Weighted Anderson clusters for the spin-(2, ½, 1) Heisenberg chain of edge-sharing pentagons

Each cell n ∈ ℤ has spins aₙ, bₙ and cₙ of lengths 2, ½ and 1 (ħ = 1), and

H = Σₙ [aₙ·bₙ₊₁ + 2 (bₙ·cₙ + cₙ·aₙ₊₁) + aₙ·bₙ].

Bound the ground-state energy per cell, e, by sharing each coupling among its copies in a finite cluster, equally and then optimally.

Gaps come from the printed, rounded bounds.

If the translates of K add up to H, then e is at least K's lowest level. All bounds are verified and rounded outwards. On the consecutive sites a₁, b₁, c₁, a₂, b₂ (written a₁…b₂), equal shares give

K = a₁·b₂ + 2 (b₁·c₁ + c₁·a₂) + (1/2) (a₁·b₁ + a₂·b₂).

The lowest sectors of K begin at −8.75 for total spin 0 (4 multiplets), −8.834 for 1 (10), −8.875 for 2 (12) and −8.482 for 3 (11). So e ≥ −8.875.

The lowest multiplet has ⟨a₁·b₁⟩ = −0.94 and ⟨a₂·b₂⟩ = −0.50. To first order, moving part of a positive coupling to a copy with a higher mean raises the level. Optimizing and rounding gives

K = a₁·b₂ + 2 b₁·c₁ + 2 c₁·a₂ + 0.3 a₁·b₁ + 0.7 a₂·b₂.

The lowest sectors of K begin at −8.333 for total spin 0, −8.590 for 1, −8.824 for 2 and −8.827 for 3. So e ≥ −8.827. This cluster's −8.825 in the table below uses the shares before rounding.

Matrix-product states of bond dimension χ give e ≤ −7.819 (χ = 2), −8.216 (χ = 4), −8.369 (χ = 8), −8.387 (χ = 16), −8.399 (χ = 32) and −8.403 (χ = 48). For 7 of the 10 clusters tried, picked by their results, the table has the lower bound with equal shares, that level's total spin, and the bound with optimized shares. A gap is the distance to −8.403 as a fraction of |e| ≈ 8.403.

cluster | spins | states | equal shares | total spin | gap | optimized | gap | time
a₁…b₂ | 5 | 300 | −8.875 | 2 | 5.6% | −8.825 | 5.0% | 0.02 s
a₁…c₂ | 6 | 900 | −9.021 | 3 | 7.4% | −8.770 | 4.4% | 0.07 s
b₁…b₃ | 7 | 1800 | −8.974 | 3/2 | 6.8% | −8.782 | 4.5% | 0.1 s
c₁…c₃ | 7 | 2700 | −8.929 | 2 | 6.3% | −8.708 | 3.6% | 0.1 s
a₁…a₃ | 7 | 4500 | −8.932 | 1 | 6.3% | −8.758 | 4.2% | 0.2 s
a₁…b₃ | 8 | 9000 | −8.826 | ½ | 5.0% | −8.618 | 2.6% | 0.4 s
c₁…b₄ | 9 | 27000 | −8.834 | 3/2 | 5.1% | −8.587 | 2.2% | 1 s

So −8.587 ≤ e ≤ −8.403. The lower bound comes from the row c₁…b₄, whose shares are listed below. Optimized, a₁…b₂ already beats the −8.826 of eight spins with equal shares. On c₁…c₃ optimizing gains 0.221. With the rest kept equal, reweighting bₙ·cₙ and cₙ·aₙ₊₁ alone recovers 60% of the unrounded gain; aₙ·bₙ alone, 56% (separate gains need not add up).

On c₁…b₄, the rounded shares below, listed from left to right, prove e ≥ −8.587. At the optimum, some state of the lowest level gives all copies of a term one mean. The means are uncertified.

term | copies' means at equal shares | new shares | common mean at the optimum | trial state
aₙ·bₙ₊₁ | −1.27, −1.31 | 0.67, 0.33 | −1.172 | −1.091
bₙ·cₙ | −0.66, −0.60 | 0.95, 1.05 | −0.528 | −0.459
cₙ·aₙ₊₁ | −2.99, −2.77, −2.80 | 0.14, 1.21, 0.65 | −2.868 | −2.889
aₙ·bₙ | −1.02, 0.25, −0.98 | 0.2, 0.56, 0.24 | −0.621 | −0.616

With coupling J on aₙ·bₙ₊₁ and aₙ·bₙ, the cluster a₁…b₂ has these rounded best shares. The upper bounds use χ ≤ 16.

J | equal-share bound | shares of aₙ·bₙ | e ≥ | e ≤
0.25 | −7.435 | 0.1, 0.15 | −7.423 | −7.265
0.5 | −7.888 | 0.2, 0.3 | −7.871 | −7.601
1.5 | −9.973 | 0.4, 1.1 | −9.843 | −9.285
2 | −11.134 | 0.5, 1.5 | −10.899 | −10.292